An electron and a repulsive charge in a spherical cavity with a harmonic potential: hypervirial bounds

In effective atomic units, H = −½∇² + 1/r + 0.005r² acts in the 3D continuum region r < 4, with ψ = 0 at r = 4. Use moments of the density to locate E, the second level with ℓ = 0, and its force on the wall at r = R = 4, meaning −∂E/∂R at fixed potential. Levels are counted within that sector.

Bounds, including intermediate ones, are rounded outwards (lower ones down, upper ones up). Gaps come from the printed numbers.

With r = 4x and e = 32E, u = r × (radial function) obeys −u″ + Qu = eu, where Q = 8/x + (64/25)x². Let ∫u² dx = 1 and w = u′(1)². For g(0) = 0, the commutator with g∂ + ∂g gives ⟨Dg⟩ = g(1)w, where Dg = ½g‴ + 2(e − Q)g′ − Q′g. So
  g = x: w = 2e − 8⟨1/x⟩ − (256/25)⟨x²⟩
  g = x²: w = 4e⟨x⟩ − 24 − (384/25)⟨x³⟩
  g = x³: w = 6e⟨x²⟩ + 3 − 40⟨x⟩ − (512/25)⟨x⁴⟩
  g = x⁴: w = 8e⟨x³⟩ + 12⟨x⟩ − 56⟨x²⟩ − (128/5)⟨x⁵⟩
  g = x⁵: w = 10e⟨x⁴⟩ + 30⟨x²⟩ − 72⟨x³⟩ − (768/25)⟨x⁶⟩
  g = x⁶: w = 12e⟨x⁵⟩ + 60⟨x³⟩ − 88⟨x⁴⟩ − (896/25)⟨x⁷⟩
  g = x⁷: w = 14e⟨x⁶⟩ + 105⟨x⁴⟩ − 104⟨x⁵⟩ − (1024/25)⟨x⁸⟩
  g = x⁸: w = 16e⟨x⁷⟩ + 168⟨x⁵⟩ − 120⟨x⁶⟩ − (1152/25)⟨x⁹⟩
If Dg > 0 inside and g(1) ≤ 0, the two sides have opposite signs, so no level has that e. Dg is linear in e, so checking two energies excludes all between. The windows below are placed knowing the levels, from local-energy bounds.

g = −2x² − 2x³ − 45x⁴ + 312x⁵ − 610x⁶ + 485x⁷ − 138x⁸ has g(1) = 0 and
  x·Dg = e(−8x² − 12x³ − 360x⁴ + 3120x⁵ − 7320x⁶ + 6790x⁷ − 2208x⁸) + 42x − 460x² + 11880x³ − (1475832/25)x⁴ + (2616149/25)x⁵ − 72472x⁶ + (174384/25)x⁷ + (109312/5)x⁸ − (99328/5)x⁹ + (158976/25)x¹⁰.
At e = 37 that is 42x − 756x² + 11436x³ − (1808832/25)x⁴ + (5502149/25)x⁵ − 343312x⁶ + (6455134/25)x⁷ − (299168/5)x⁸ − (99328/5)x⁹ + (158976/25)x¹⁰, which stays above 2.7x on 0 < x < 1, coming closest near x = 0.69.
At e = 44 that is 42x − 812x² + 11352x³ − (1871832/25)x⁴ + (6048149/25)x⁵ − 394552x⁶ + (7643384/25)x⁷ − (376448/5)x⁸ − (99328/5)x⁹ + (158976/25)x¹⁰, which stays above 2x on 0 < x < 1, coming closest near x = 0.76.
This excludes 37 ≤ e ≤ 44.

g = −3x² + 20x³ − 184x⁴ + 843x⁵ − 1821x⁶ + 2003x⁷ − 1095x⁸ + 237x⁹ has g(1) = 0 and
  x·Dg = e(−12x² + 120x³ − 1472x⁴ + 8430x⁵ − 21852x⁶ + 28042x⁷ − 17520x⁸ + 4266x⁹) + 132x − 3008x² + 35594x³ − (4247748/25)x⁴ + (1850767/5)x⁵ − (1937808/5)x⁶ + (4130676/25)x⁷ + (825816/25)x⁸ − (2051072/25)x⁹ + (252288/5)x¹⁰ − (60672/5)x¹¹.
At e = 47 that is 132x − 3572x² + 41234x³ − (5977348/25)x⁴ + (3831817/5)x⁵ − (7073028/5)x⁶ + (37080026/25)x⁷ − (19760184/25)x⁸ + (2961478/25)x⁹ + (252288/5)x¹⁰ − (60672/5)x¹¹, which stays above 0.52x on 0 < x < 1, coming closest near x = 0.36.
At e = 50 that is 132x − 3608x² + 41594x³ − (6087748/25)x⁴ + (3958267/5)x⁵ − (7400808/5)x⁶ + (39183176/25)x⁷ − (21074184/25)x⁸ + (3281428/25)x⁹ + (252288/5)x¹⁰ − (60672/5)x¹¹, which stays above 0.27x on 0 < x < 1, coming closest near x = 0.74.
This excludes 47 ≤ e ≤ 50.

Local-energy bounds show that the second level is the only one between e = 50 and 90, with the next Δ ≈ 53.1 higher. For each degree of g, linear programs extend chains of excluded windows inwards from those two values until the steps become small, each aimed part of the way to the known level and checked exactly. On what is left, any g with g(1) = 1 puts w between the extremes of Dg.
degree | new windows | e ≥ | e ≤ | gap/Δ | w ≥ | w ≤ | seconds
4 | 0 | 50 | 90 | 0.75 | – | – | 0.04
6 | 0 | 50 | 90 | 0.75 | – | – | 0.06
8 | 0 | 50 | 90 | 0.75 | – | – | 0.08
10 | 2 | 55 | 90 | 0.66 | – | – | 0.2
12 | 14 | 58.2 | 64.1 | 0.11 | 77 | 104 | 0.5
14 | 15 | 61.5 | 63.6 | 0.040 | 92.9 | 102.4 | 0.7
16 | 15 | 62.4 | 63.5 | 0.021 | 97.3 | 102.2 | 0.8
The best of these give 1.950 ≤ E ≤ 1.985, and the force w/(2R³) = w/128 lies between 0.760 and 0.799.

The eigenfunction has e ≈ 63.4, ⟨1/x⟩ ≈ 2.685, ⟨x⟩ ≈ 0.5109 and ⟨x²⟩ ≈ 0.3236 (uncertified), so the first relation reads w ≈ 126.8 − 21.5 − 3.3 ≈ 102.